# Aronszajn's intermediate Hamiltonians, which keep a few squares of a positive perturbation: 4 electrons in 4 orbitals of the molecule C=C(O)SC with its H6–C1–C2–S dihedral at 80°

The molecule C₃H₆OS (SMILES C=C(O)SC, with its heavy atoms numbered from the left), turned about its C1–C2 bond so that the dihedral H6–C1–C2–S is 80° (from 0°). Bond lengths in Å: C1–C2 1.33. We keep 4 electrons in 4 localized RHF/6-31G* orbitals, and freeze the other 44. Filled in the mean field: 1 = σ(C1–C2), 2 = π(C1–C2). Empty: 3 = p(C2), 4 = σ*(C1–C2). The exchange integrals (pq|pq) listed below are rounded up, to keep the repulsion positive.

H = Σ h_pq E_pq + ½ Σ (pq|rs) (E_pq E_rs − δ_qr E_ps), where E_pq = a†_p↑ a_q↑ + a†_p↓ a_q↓. It is defined by these rounded integrals, in units of 10 millihartree, with h_pq = h_qp and (pq|rs) = (qp|rs) = (rs|pq). Any others are zero.
h11 = −261, h22 = −170, h33 = −144, h44 = −127, h13 = 1, h14 = −6, h23 = 2, h24 = −1, h34 = 2
(11|11) = 78, (11|22) = 49, (11|33) = 50, (11|44) = 69, (22|22) = 47, (22|33) = 36, (22|44) = 49, (33|33) = 51, (33|44) = 48, (44|44) = 67
(12|12) = 6, (13|13) = 4, (14|14) = 15, (23|23) = 4, (24|24) = 3, (34|34) = 4
(11|14) = −2, (11|23) = 1, (22|14) = 5, (22|23) = −3, (22|24) = 1, (33|13) = 1, (33|14) = −8, (33|23) = 5, (44|14) = 1
(12|24) = 2, (12|34) = −2, (13|24) = −1, (13|34) = −3, (14|23) = −5

Proved bounds are rounded outwards, and the gaps between them come from the printed numbers. Means, estimates and other approximate numbers below are rounded one at a time, so a list of them can miss its exact total in the last digit, and one that shows as zero may just be small.

Let E be the lowest energy of 4 electrons in a singlet. The plan is to write H = B + V, where B's spectrum is known and V is positive, and then to keep just enough of V. We use the whole space to decide what to keep. But the proof needs V's action on only a few states, so it also works when there are infinitely many, provided that B has only finitely many levels, and no continuum, below E. Write n1 = E_11, T12 = E_12 + E_21 and so on.

## A trial state

H is small enough to diagonalize numerically, so we use the ground state and its energy to choose a short trial state, allowing up to nine configurations and 30 determinants in all. For an upper bound, mix these configurations, where |↑2↓0⟩ means a†_1↑ a†_2↑ a†_2↓ a†_3↓ acting on the vacuum, and so on:
φ1 = |2200⟩
φ2 = |0202⟩
φ3 = |↑↑↓↓⟩ − 2|↑↓↑↓⟩ + |↑↓↓↑⟩ + |↓↑↑↓⟩ − 2|↓↑↓↑⟩ + |↓↓↑↑⟩
φ4 = |2020⟩
φ5 = |0220⟩
φ6 = |2002⟩
φ7 = |↑2↓0⟩ − |↓2↑0⟩
φ8 = |↑02↓⟩ − |↓02↑⟩
φ9 = |0022⟩
The determinant |2200⟩ has the energy −2·261 − 2·170 + 78 + 47 + 4·49 − 2·6 = −553. By the Slater–Condon rules, the lower triangle of ⟨φi|H + 553|φj⟩ is
φ1: 0
φ2: 15, 263
φ3: −30, −18, 1914
φ4: 4, 0, −18, 64
φ5: 4, 4, 12, 6, 159
φ6: 3, 6, 12, 4, 0, 168
φ7: 2, 0, 0, 0, 4, 0, 138
φ8: 0, 0, 48, −42, 4, 6, 0, 400
φ9: 0, 4, −30, 15, 3, 4, 0, −36, 313
Take ψ = 200 φ1 − 11 φ2 + 3 φ3 − 12 φ4 − 4 φ5 − 3 φ6 − 3 φ7 − φ8 + φ9. Then ⟨ψ|H + 553|ψ⟩ = −67468 and ⟨ψ|ψ⟩ = 40419, so E ≤ −553 − 67468/40419 ≤ −554.66.

## Choosing the solvable part

Taking V to be the whole repulsion would leave a lowest energy of about −863, which is far too low. So put only the repulsion of the density's fluctuation into V. That is ½ Σ (pq|rs) δE_pq δE_rs, with each δE measured from its mean in φ1, and an exact Cholesky factorization shows that it is a sum of squares. What it leaves of H is
−446 − 58.5 n1 − 8 n2 − 3.5 n3 + 64.5 n4 + 0.5 T13 + T14 − 3 T23 + 0.5 T24 + 2 T34
Squaring a_p ± a_q and its adjoint bounds each ±T_pq by n_p + n_q, by 4 − n_p − n_q, and so by 2. Use the first if φ1 has fewer than two electrons in p and q, the second if it has more, and otherwise 2. Putting those squares into V too leaves
B = −456 − 58.5 n1 − 8 n2 − 5.5 n3 + 62.5 n4

From here on, measure energies from −553, so that the upper bound from ψ is −1.66. With the occupations written in a row, the lowest of B's 20 singlet levels are
−36 for 2200, −33.5 for 2110, −31 for 2020, 17 for 1210, 19.5 for 1120, 34.5 for 2101
Each square that we keep will have rank one, so adding it to B can lift only one level past a given energy. So a tight bound needs a square for each level of B below E. If no level lies between E and the energy of ψ, that is three squares.

## Keeping one square

Since V = H − B is positive, the Cauchy–Schwarz inequality gives V ≥ V|ψ⟩⟨ψ|V/⟨ψ|V|ψ⟩. More generally, for several states u,
V ≥ Σ V|u_j⟩ (S⁻¹)_jk ⟨u_k|V, with S_jk = ⟨u_j|V|u_k⟩,
because the difference is (1 − R)† V (1 − R), for R = Σ |u_j⟩ (S⁻¹)_jk ⟨u_k|V. Call B plus the right-hand side H′. It acts on each u just as H does, so it is best to start with a good trial state.
For the normalized ψ, V has a mean of about 33.1, and Vψ has a length of about 36.5, with 88% of its weight on 2200, 9.7% on 0202 and 1.8% on 1111, leaving out any smaller parts.

The lowest levels of H′ are now about −33.50, −31.02 and −1.71. In its lowest state, the part of V that has been left out has a mean of about 56.51.

## The second square

Let w be the lowest state of H′, normalized, and V′ the part of V that is left out. Adding a state χ to the u raises the energy of w by ⟨χ|V′|w⟩²/⟨χ|V′|χ⟩, but the lowest level can't rise past the present second one. For each new square, we evaluate that formula for every configuration of up to six determinants that the u don't already span. The leading candidates are those in the top three, either by that formula or by their weight in w. Here are the leading candidates out of 20 configurations, with computed values.

|2200⟩: weight 0.000 in w, raises its energy by 2.89, new lowest level −33.36
|2↑↓0⟩ − |2↓↑0⟩: weight 1.000 in w, raises its energy by 56.51, new lowest level −31.14
|2020⟩: weight 0.000 in w, raises its energy by 1.72, new lowest level −33.46
|0↑↓2⟩ − |0↓↑2⟩: weight 0.000 in w, raises its energy by 3.19, new lowest level −31.11

Take χ1 = |2↑↓0⟩ − |2↓↑0⟩, which raises the energy of w the most, since we choose by that while the second level is below the upper bound. For the normalized χ1, V has a mean of about 56.5, and Vχ1 has a length of about 63.2, with 80% of its weight on 2110, 6.5% on 1111, 5.6% on 0112 and 4.1% on 2020, leaving out any smaller parts.

The lowest levels of H′ are now about −31.14, −1.72 and 17.01. In its lowest state, the part of V that has been left out has a mean of about 87.50.

## The third square

|2200⟩: weight 0.004 in w, raises its energy by 38.44, new lowest level −5.03
|2020⟩: weight 0.943 in w, raises its energy by 87.49, new lowest level −1.72
|↑02↓⟩ − |↓02↑⟩: weight 0.000 in w, raises its energy by 6.70, new lowest level −27.70

Take χ2 = |2020⟩. For the normalized χ2, V has a mean of about 95.0, and Vχ2 has a length of about 102.2, with 86% of its weight on 2020, 8.4% on 1021, 2.2% on 0022 and 1.6% on 2110, leaving out any smaller parts.

The lowest levels of H′ are now about −1.72, 14.21 and 17.01. In its lowest state, the part of V that has been left out has a mean of about 0.03.
The lowest level is now within about 12% of the upper bound, which is our rule for stopping.

## Proving the bound

Completing squares in two different orders shows that the number of levels of H′ below L is the number of levels of B below L, less the number of negative eigenvalues of the Weinstein–Aronszajn matrix
W_jk = S_jk + ⟨u_j|V (B − L)⁻¹ V|u_k⟩.
Take L = −1.72, which has three levels of B below it. With the states as written, and not normalized, the lower triangle of W is about
ψ: −240
χ1: 64.6, −87.3
χ2: 70.5, −67.1, −206
Gaussian elimination in exact arithmetic, on the unrounded matrix, gives pivots of about −240, −70 and −153, of which three are negative. So H′ has no level below L, and E ≥ −553 − 1.72 = −554.72.

## Result

So −554.72 ≤ E ≤ −554.66 is proved for this Hamiltonian. The window is 0.06 wide (about 0.60 millihartree), against the 1.66 by which the upper bound lies below the mean-field determinant. Diagonalizing in floating point gives E ≈ −554.70, which isn't part of the proof.

# The same method for one Ni–N σ and one π bond of Ni(CO)(NH)

Ni(CO)(NH), linear at the metal. Bond lengths in Å: Ni–N 1.62. We keep 4 electrons in 4 localized RHF/def2-SVP orbitals, and freeze the other 46. Filled in the mean field: 1 = σ(Ni–N), 2 = π(Ni–N). Empty: 3 = π*(Ni–N), 4 = σ*(Ni–N). The exchange integrals (pq|pq) listed below are rounded up, to keep the repulsion positive.

H = Σ h_pq E_pq + ½ Σ (pq|rs) (E_pq E_rs − δ_qr E_ps), where E_pq = a†_p↑ a_q↑ + a†_p↓ a_q↓. It is defined by these rounded integrals, in units of 5 millihartree, with h_pq = h_qp and (pq|rs) = (qp|rs) = (rs|pq). Any others are zero.
h11 = −484, h22 = −352, h33 = −333, h44 = −205, h14 = 44, h23 = 23
(11|11) = 141, (11|22) = 100, (11|33) = 102, (11|44) = 71, (22|22) = 99, (22|33) = 108, (22|44) = 70, (33|33) = 124, (33|44) = 75, (44|44) = 62
(12|12) = 14, (13|13) = 9, (14|14) = 11, (23|23) = 45, (24|24) = 2, (34|34) = 2
(11|14) = −26, (11|23) = −20, (22|14) = −9, (22|23) = 8, (33|14) = −10, (33|23) = 16, (44|14) = −4, (44|23) = 11
(12|13) = −9, (12|24) = −1, (12|34) = 3, (13|24) = 2, (13|34) = −3, (14|23) = 12

Let E be the lowest energy of 4 electrons in a singlet.

## A trial state

H is small enough to diagonalize numerically, so we use the ground state and its energy to choose a short trial state, allowing up to nine configurations and 30 determinants in all. For an upper bound, mix these configurations, where |2↑↓0⟩ means a†_1↑ a†_1↓ a†_2↑ a†_3↓ acting on the vacuum, and so on:
φ1 = |2200⟩
φ2 = |2020⟩
φ3 = |↑↑↓↓⟩ − 2|↑↓↑↓⟩ + |↑↓↓↑⟩ + |↓↑↑↓⟩ − 2|↓↑↓↑⟩ + |↓↓↑↑⟩
φ4 = |0202⟩
φ5 = |2↑↓0⟩ − |2↓↑0⟩
φ6 = |0022⟩
The determinant |2200⟩ has the energy −2·484 − 2·352 + 141 + 99 + 4·100 − 2·14 = −1060. By the Slater–Condon rules, the lower triangle of ⟨φi|H + 1060|φj⟩ is
φ1: 0
φ2: 45, 81
φ3: 72, 54, 2844
φ4: 11, 0, 54, 383
φ5: 0, 16, 0, 0, 164
φ6: 0, 11, 72, 45, 0, 466
Take ψ = 200 φ1 − 88 φ2 − 3 φ3 − 5 φ4 + 7 φ5 + 3 φ6. Then ⟨ψ|H + 1060|ψ⟩ = −1015769 and ⟨ψ|ψ⟩ = 47984, so E ≤ −1060 − 1015769/47984 ≤ −1081.16.

## Choosing the solvable part

Taking V to be the whole repulsion would leave a lowest energy of about −1716, which is far too low. So put only the repulsion of the density's fluctuation into V. That is ½ Σ (pq|rs) δE_pq δE_rs, with each δE measured from its mean in φ1, and an exact Cholesky factorization shows that it is a sum of squares. What it leaves of H is
−880 − 89.5 n1 − 34 n2 − 3 n3 + 38.5 n4 − 9 T14 − 8.5 T23
Squaring a_p ± a_q and its adjoint bounds each ±T_pq by n_p + n_q, by 4 − n_p − n_q, and so by 2. Use the first if φ1 has fewer than two electrons in p and q, the second if it has more, and otherwise 2. Putting those squares into V too leaves
B = −915 − 89.5 n1 − 34 n2 − 3 n3 + 38.5 n4

From here on, measure energies from −1060, so that the upper bound from ψ is −21.16. With the occupations written in a row, the lowest of B's 20 singlet levels are
−102 for 2200, −71 for 2110, −40 for 2020, −29.5 for 2101, −15.5 for 1210, 1.5 for 2011, 15.5 for 1120
Each square that we keep will have rank one, so adding it to B can lift only one level past a given energy. So a tight bound needs a square for each level of B below E. If no level lies between E and the energy of ψ, that is four squares.

## Keeping one square

For the normalized ψ, V has a mean of about 70.2, and Vψ has a length of about 74.7, with 98% of its weight on 2200, leaving out any smaller parts.

The lowest levels of H′ are now about −71.05, −42.70 and −29.50. In its lowest state, the part of V that has been left out has a mean of about 152.71.

## The second square

Here are the leading candidates out of 20 configurations, with computed values.

|2200⟩: weight 0.003 in w, raises its energy by 0.69, new lowest level −70.94
|2↑↓0⟩ − |2↓↑0⟩: weight 0.997 in w, raises its energy by 152.60, new lowest level −42.98
|2020⟩: weight 0.000 in w, raises its energy by 0.53, new lowest level −70.97
|↑20↓⟩ − |↓20↑⟩: weight 0.000 in w, raises its energy by 2.99, new lowest level −69.96
|↑02↓⟩ − |↓02↑⟩: weight 0.000 in w, raises its energy by 2.90, new lowest level −69.81

Take χ1 = |2↑↓0⟩ − |2↓↑0⟩. For the normalized χ1, V has a mean of about 153.0, and Vχ1 has a length of about 157.3, with 95% of its weight on 2110, 2.0% on 1021 and 1.8% on 1201, leaving out any smaller parts.

The lowest levels of H′ are now about −42.98, −29.50 and −21.34. In its lowest state, the part of V that has been left out has a mean of about 141.40.

## The third square

|2200⟩: weight 0.166 in w, raises its energy by 138.18, new lowest level −29.50
|2020⟩: weight 0.826 in w, raises its energy by 141.34, new lowest level −29.50
|↑↓↑↓⟩ − |↑↓↓↑⟩ − |↓↑↑↓⟩ + |↓↑↓↑⟩: weight 0.000 in w, raises its energy by 0.53, new lowest level −42.78
2|↑↑↓↓⟩ − |↑↓↑↓⟩ − |↑↓↓↑⟩ − |↓↑↑↓⟩ − |↓↑↓↑⟩ + 2|↓↓↑↑⟩: weight 0.000 in w, raises its energy by 3.46, new lowest level −41.84

Take χ2 = |2020⟩. For the normalized χ2, V has a mean of about 121.0, and Vχ2 has a length of about 132.6, with 83% of its weight on 2020, 12% on 2200 and 2.7% on 1111, leaving out any smaller parts.

The lowest levels of H′ are now about −29.50, −21.34 and −15.50. In its lowest state, the part of V that has been left out has a mean of about 94.50.

## The fourth square

|2200⟩: weight 0.000 in w, raises its energy by 0.00, new lowest level −29.50
|2↑0↓⟩ − |2↓0↑⟩: weight 1.000 in w, raises its energy by 94.50, new lowest level −21.34
|20↑↓⟩ − |20↓↑⟩: weight 0.000 in w, raises its energy by 0.09, new lowest level −29.48
|↑0↓2⟩ − |↓0↑2⟩: weight 0.000 in w, raises its energy by 0.41, new lowest level −29.30
|02↑↓⟩ − |02↓↑⟩: weight 0.000 in w, raises its energy by 0.43, new lowest level −29.33

Take χ3 = |2↑0↓⟩ − |2↓0↑⟩. For the normalized χ3, V has a mean of about 94.5, and Vχ3 has a length of about 96.0, with 97% of its weight on 2101, leaving out any smaller parts.

The lowest levels of H′ are now about −21.34, −15.50 and 1.45. In its lowest state, the part of V that has been left out has a mean of about 0.32.
The lowest level is now within about 12% of the upper bound, which is our rule for stopping.

## Proving the bound

Take L = −21.34, which has four levels of B below it. With the states as written, and not normalized, the lower triangle of W is about
ψ: −147
χ1: −79.6, −618
χ2: 239, −133, −683
χ3: 0, 0, 0, −1994
Gaussian elimination in exact arithmetic, on the unrounded matrix, gives pivots of about −147, −575, −175 and −1994, of which four are negative. So H′ has no level below L, and E ≥ −1060 − 21.34 = −1081.34.

## Result

So −1081.34 ≤ E ≤ −1081.16 is proved for this Hamiltonian. The window is 0.18 wide (about 0.90 millihartree), against the 21.16 by which the upper bound lies below the mean-field determinant. Diagonalizing in floating point gives E ≈ −1081.23, which isn't part of the proof.

# The same method for 6 electrons in 5 orbitals of silylamine with its N–H4 bond stretched to 1.15 Å

Silylamine (H₅NSi, SMILES N[SiH3]), with its N–H4 bond stretched from 1.01 to 1.15 Å. Bond lengths in Å: Si–H7 1.46. We keep 6 electrons in 5 localized RHF/6-31G* orbitals, and freeze the other 20. Filled in the mean field: 1 = σ(Si–H7), 2 = sp(N), 3 = σ(N–H4). Empty: 4 = σ*(N–H4), 5 = σ*(Si–H7). The exchange integrals (pq|pq) listed below are rounded up, to keep the repulsion positive.

H = Σ h_pq E_pq + ½ Σ (pq|rs) (E_pq E_rs − δ_qr E_ps), where E_pq = a†_p↑ a_q↑ + a†_p↓ a_q↓. It is defined by these rounded integrals, in units of 5 millihartree, with h_pq = h_qp and (pq|rs) = (qp|rs) = (rs|pq). Any others are zero.
h11 = −401, h22 = −500, h33 = −553, h44 = −392, h55 = −273, h12 = −5, h13 = −2, h14 = −2, h15 = −1, h23 = −22, h24 = −8, h25 = 14, h34 = −64, h35 = 8, h45 = 1
(11|11) = 119, (11|22) = 45, (11|33) = 41, (11|44) = 40, (11|55) = 99, (22|22) = 129, (22|33) = 100, (22|44) = 96, (22|55) = 51, (33|33) = 137, (33|44) = 128, (33|55) = 46, (44|44) = 130, (44|55) = 44, (55|55) = 93
(12|12) = 1, (13|13) = 1, (14|14) = 1, (15|15) = 23, (23|23) = 7, (24|24) = 5, (25|25) = 2, (34|34) = 35, (35|35) = 1, (45|45) = 1
(11|12) = −2, (11|13) = −1, (11|15) = −16, (11|25) = 2, (11|34) = 3, (22|12) = 1, (22|14) = 1, (22|15) = 5, (22|23) = 5, (22|24) = 2, (22|25) = −7, (22|34) = 27, (22|35) = −2, (22|45) = −1, (33|12) = 1, (33|15) = 4, (33|23) = 4, (33|24) = 4, (33|25) = −5, (33|34) = 8, (33|35) = −4, (33|45) = −1, (44|12) = 1, (44|14) = 1, (44|15) = 3, (44|23) = 3, (44|24) = 3, (44|25) = −5, (44|34) = 1, (44|35) = −3, (44|45) = −1, (55|12) = −1, (55|13) = −1, (55|15) = −12, (55|25) = 2, (55|34) = 5
(12|15) = 1, (15|25) = −1, (15|34) = 1, (23|24) = 5, (23|25) = −1, (23|34) = 1, (23|35) = −1, (23|45) = −1, (24|25) = −1, (24|35) = −1, (24|45) = −1, (25|34) = −2, (34|35) = −1, (34|45) = −1

Let E be the lowest energy of 6 electrons in a singlet.

## A trial state

H is small enough to diagonalize numerically, so we use the ground state and its energy to choose a short trial state, allowing up to nine configurations and 30 determinants in all. For an upper bound, mix these configurations, where |2↑2↓0⟩ means a†_1↑ a†_1↓ a†_2↑ a†_3↑ a†_3↓ a†_4↓ acting on the vacuum, and so on:
φ1 = |22200⟩
φ2 = |22020⟩
φ3 = |02202⟩
φ4 = |20220⟩
φ5 = |02022⟩
φ6 = |2↑↑↓↓⟩ − 2|2↑↓↑↓⟩ + |2↑↓↓↑⟩ + |2↓↑↑↓⟩ − 2|2↓↑↓↑⟩ + |2↓↓↑↑⟩
φ7 = |2↑2↓0⟩ − |2↓2↑0⟩
φ8 = |22↑0↓⟩ − |22↓0↑⟩
φ9 = |↑↓202⟩ − |↓↑202⟩
The determinant |22200⟩ has the energy −2·401 − 2·500 − 2·553 + 119 + 129 + 137 + 4·45 + 4·41 + 4·100 − 2·1 − 2·1 − 2·7 = −1797. By the Slater–Condon rules, the lower triangle of ⟨φi|H + 1797|φj⟩ is
φ1: 0
φ2: 35, 299
φ3: 23, 0, 272
φ4: 5, 7, 0, 253
φ5: 0, 23, 35, 0, 567
φ6: −12, −6, 0, 6, 0, 3618
φ7: 2, −2, 0, 4, 0, 0, 196
φ8: 2, −2, 0, 0, 0, −6, −2, 382
φ9: 2, 0, −6, 0, 0, −6, 0, 0, 502
Take ψ = 200 φ1 − 23 φ2 − 17 φ3 − 3 φ4 + 2 φ5 + φ6 − 2 φ7 − φ8 − φ9. Then ⟨ψ|H + 1797|ψ⟩ = −249496 and ⟨ψ|ψ⟩ = 40855, so E ≤ −1797 − 249496/40855 ≤ −1803.10.

## Choosing the solvable part

Taking V to be the whole repulsion would leave a lowest energy of about −2955, which is far too low. So put only the repulsion of the density's fluctuation into V. That is ½ Σ (pq|rs) δE_pq δE_rs, with each δE measured from its mean in φ1, and an exact Cholesky factorization shows that it is a sum of squares. What it leaves of H is
−1514 − 63.5 n1 − 24 n2 − 87.5 n3 + 50 n4 + 59 n5 − 4 T12 − 3.5 T13 − 0.5 T14 − T15 − 8.5 T23 + T24 − 3 T25 + 5 T34 − T35 − 1.5 T45
Squaring a_p ± a_q and its adjoint bounds each ±T_pq by n_p + n_q, by 4 − n_p − n_q, and so by 2. Use the first if φ1 has fewer than two electrons in p and q, the second if it has more, and otherwise 2. Putting those squares into V too leaves
B = −1601 − 56 n1 − 11.5 n2 − 75.5 n3 + 48.5 n4 + 57.5 n5

From here on, measure energies from −1797, so that the upper bound from ψ is −6.10. With the occupations written in a row, the lowest of B's 50 singlet levels are
−90 for 22200, −30 for 21210, −21 for 21201, 14.5 for 12210, 23.5 for 12201, 30 for 20220
Each square that we keep will have rank one, so adding it to B can lift only one level past a given energy. So a tight bound needs a square for each level of B below E. If no level lies between E and the energy of ψ, that is three squares.

## Keeping one square

For the normalized ψ, V has a mean of about 78.9, and Vψ has a length of about 86.0, with 93% of its weight on 22200, 4.7% on 22020 and 1.9% on 02202, leaving out any smaller parts.

The lowest levels of H′ are now about −30.00, −21.04 and −6.28. In its lowest state, the part of V that has been left out has a mean of about 128.02.

## The second square

Here are the leading candidates out of 50 configurations, with computed values.

|22200⟩: weight 0.000 in w, raises its energy by 1.04, new lowest level −29.44
|22020⟩: weight 0.000 in w, raises its energy by 0.01, new lowest level −30.00
|2↑2↓0⟩ − |2↓2↑0⟩: weight 1.000 in w, raises its energy by 128.02, new lowest level −21.05
|2↑↓20⟩ − |2↓↑20⟩: weight 0.000 in w, raises its energy by 6.56, new lowest level −27.20
|0↑2↓2⟩ − |0↓2↑2⟩: weight 0.000 in w, raises its energy by 3.11, new lowest level −28.25

Take χ1 = |2↑2↓0⟩ − |2↓2↑0⟩. For the normalized χ1, V has a mean of about 128.0, and Vχ1 has a length of about 134.4, with 91% of its weight on 21210, 5.7% on 21120 and 2.9% on 01212, leaving out any smaller parts.

The lowest levels of H′ are now about −21.05, −6.28 and 14.46. In its lowest state, the part of V that has been left out has a mean of about 155.33.

## The third square

|22200⟩: weight 0.003 in w, raises its energy by 0.08, new lowest level −21.00
|22020⟩: weight 0.000 in w, raises its energy by 0.00, new lowest level −21.04
|2↑20↓⟩ − |2↓20↑⟩: weight 0.996 in w, raises its energy by 155.33, new lowest level −6.34
2|2↑↑↓↓⟩ − |2↑↓↑↓⟩ − |2↑↓↓↑⟩ − |2↓↑↑↓⟩ − |2↓↑↓↑⟩ + 2|2↓↓↑↑⟩: weight 0.000 in w, raises its energy by 2.44, new lowest level −20.13
|2↑02↓⟩ − |2↓02↑⟩: weight 0.000 in w, raises its energy by 5.82, new lowest level −18.04

Take χ2 = |2↑20↓⟩ − |2↓20↑⟩. For the normalized χ2, V has a mean of about 156.0, and Vχ2 has a length of about 164.7, with 90% of its weight on 21201, 4.5% on 21021 and 3.2% on 21111, leaving out any smaller parts.

The lowest levels of H′ are now about −6.34, 14.46 and 23.50. In its lowest state, the part of V that has been left out has a mean of about 0.77.
The lowest level is now within about 12% of the upper bound, which is our rule for stopping.

## Proving the bound

Take L = −6.34, which has three levels of B below it. With the states as written, and not normalized, the lower triangle of W is about
ψ: −2542
χ1: 42.6, −1097
χ2: −2693, 58.7, −2961
Gaussian elimination in exact arithmetic, on the unrounded matrix, gives pivots of about −2542, −1097 and −108, of which three are negative. So H′ has no level below L, and E ≥ −1797 − 6.34 = −1803.34.

## Result

So −1803.34 ≤ E ≤ −1803.10 is proved for this Hamiltonian. The window is 0.24 wide (about 1.2 millihartree), against the 6.1 by which the upper bound lies below the mean-field determinant. Diagonalizing in floating point gives E ≈ −1803.18, which isn't part of the proof.